Pair binding on an eight-site piece of the triangular lattice in the repulsive Hubbard model, over a range of U

The sites, with one orbital each, lie on a triangular grid:

   1       2
 3   4   5   6
   7       8

The 11 nearest-neighbour bonds are 3–4–5–6, 1–3, 1–4, 2–5, 2–6, 3–7, 4–7, 5–8 and 6–8. The Hamiltonian is H = −t Σ hᵢⱼ + U Σ nᵢ↑nᵢ↓, where hᵢⱼ = Σσ (c†ᵢσ cⱼσ + h.c.) hops along a bond. Here t = 1, so energies are in units of t.

E(N) is the lowest energy of this finite model with N electrons, and Δ = E(10) + E(8) − 2E(9) is negative when a pair binds. What is its sign throughout 3 ≤ U ≤ 6?

Lower bounds are rounded down, intervals where Δ's sign is proved are rounded inwards, and those that contain a change of sign outwards. Percentages come from the printed intervals.

The one-electron levels are −2.935, −2.303, 0 (twice), 0.463, 1.303, 1.473 and 2, so nine free electrons leave an open shell, with one in the orbital at 0.463. Values on a grid prove nothing in between, but each E is a minimum of functions linear in U, and so is concave. It therefore lies above the chord through any two lower bounds, between their points, and below the straight line ⟨H(U)⟩ of any one trial state, whose slope is that state's number of doubly occupied sites. The lower bounds below come from verified Cholesky factorizations (the numbers of multiplets are 4900 for N = 8, 3920 for N = 9 and 3136 for N = 10; 75 s in all), and the lines from the lowest state at each point, rounded upwards.

U | E(8) ≥ | line above E(8) | E(9) ≥ | line above E(9) | E(10) ≥ | line above E(10)
3 | −5.5382 | −8.3103 + 0.9241U | −3.3741 | −8.7916 + 1.8059U | −1.1648 | −8.6049 + 2.4801U
3.3 | −5.2715 | −8.0938 + 0.8553U | −2.8436 | −8.2692 + 1.6442U | −0.4275 | −8.4673 + 2.4364U
3.5 | −5.1047 | −7.9477 + 0.8123U | −2.5184 | −8.1466 + 1.6081U | 0.0571 | −8.3768 + 2.4097U
3.8 | −4.8702 | −7.7282 + 0.7522U | −2.0436 | −7.9639 + 1.558U | 0.7744 | −8.244 + 2.3733U
4 | −4.7235 | −7.5828 + 0.7149U | −1.7351 | −7.8438 + 1.5272U | 1.2468 | −8.1579 + 2.3513U
4.2 | −4.5841 | −7.4388 + 0.6798U | −1.4326 | −7.7257 + 1.4984U | 1.7150 | −8.0739 + 2.3308U
4.5 | −4.3876 | −7.2265 + 0.6309U | −0.9892 | −7.5531 + 1.4587U | 2.4099 | −7.9523 + 2.3028U
4.6 | −4.3253 | −7.1569 + 0.6156U | −0.8439 | −7.497 + 1.4464U | 2.6398 | −7.913 + 2.2941U
4.8 | −4.2052 | −7.0196 + 0.5864U | −0.5570 | −7.3868 + 1.4229U | 3.0969 | −7.8361 + 2.2778U
5 | −4.0907 | −6.8851 + 0.559U | −0.2746 | −7.2797 + 1.4011U | 3.5509 | −7.7618 + 2.2626U
5.5 | −3.8270 | −6.5618 + 0.4973U | 0.4134 | −7.0258 + 1.3526U | 4.6736 | −7.5867 + 2.2292U
6 | −3.5920 | −6.2578 + 0.4444U | 1.0792 | −6.7913 + 1.3118U | 5.7810 | −7.4265 + 2.2013U

The lines above E(9) from U = 5.5 and 6 meet at U ≈ 5.74755, at a height of 0.7483. The rival chord, under the mean of E(8) and E(10), is at 0.7556 there and clears both ends too, so Δ > 0 on that whole interval. Between U = 3 and 3.3, the chord under the mean of E(8) and E(10) minus the line −8.7916 + 1.8059U above E(9) goes from 0.0224 to −0.01737, which gives Δ > 0 from 3 up to 3.168. Between U = 4.2 and 4.5, the chord under E(9) minus the line −7.75635 + 1.5053U above the mean of E(8) and E(10) goes from 0.00149 to −0.0067, which gives Δ < 0 from 4.2 up to 4.254. The points were chosen one at a time, each near the middle of a stretch that was still open, skipping any where Δ is numerically near 0 at both ends. Using every interval's chords and the lines from its two ends, they decide this much:

point added | proved | share of the range left open
3 and 6 | Δ > 0 on (3, 3.06) and (5.92, 6) | 95%
4 | Δ > 0 on (3, 3.11) and (5.86, 6); Δ < 0 on (3.98, 4.02) | 90%
5 | Δ > 0 on (3, 3.11), (4.94, 5.11) and (5.72, 6); Δ < 0 on (3.98, 4.03) | 80%
4.5 | Δ > 0 on (3, 3.116), (4.498, 4.504), (4.884, 5.117) and (5.715, 6); Δ < 0 on (3.974, 4.069) | 76%
3.5 | Δ > 0 on (3, 3.148), (4.498, 4.504), (4.884, 5.117) and (5.715, 6); Δ < 0 on (3.447, 3.62) and (3.915, 4.069) | 67%
5.5 | Δ > 0 on (3, 3.148), (4.498, 4.504) and (4.884, 6); Δ < 0 on (3.447, 3.62) and (3.915, 4.069) | 47%
4.2 | Δ > 0 on (3, 3.148), (4.497, 4.504) and (4.884, 6); Δ < 0 on (3.447, 3.62) and (3.915, 4.254) | 41%
4.6 | Δ > 0 on (3, 3.148), (4.497, 4.656) and (4.862, 6); Δ < 0 on (3.447, 3.62) and (3.915, 4.254) | 35%
3.3 | Δ > 0 on (3, 3.168), (4.497, 4.656) and (4.862, 6); Δ < 0 on (3.254, 3.62) and (3.915, 4.254) | 28%
3.8 | Δ > 0 on (3, 3.168), (4.497, 4.656) and (4.862, 6); Δ < 0 on (3.254, 4.254) | 18%
4.8 | Δ > 0 on (3, 3.168) and (4.497, 6); Δ < 0 on (3.254, 4.254) | 11%

Δ changes sign somewhere in 3.168 ≤ U ≤ 3.254. Δ changes sign somewhere in 4.254 ≤ U ≤ 4.497. Repulsion alone thus binds a pair here: at U = 3.3, two copies of the cluster gain at least 0.0112 (in units of t) by holding 8 and 10 electrons instead of 9 each.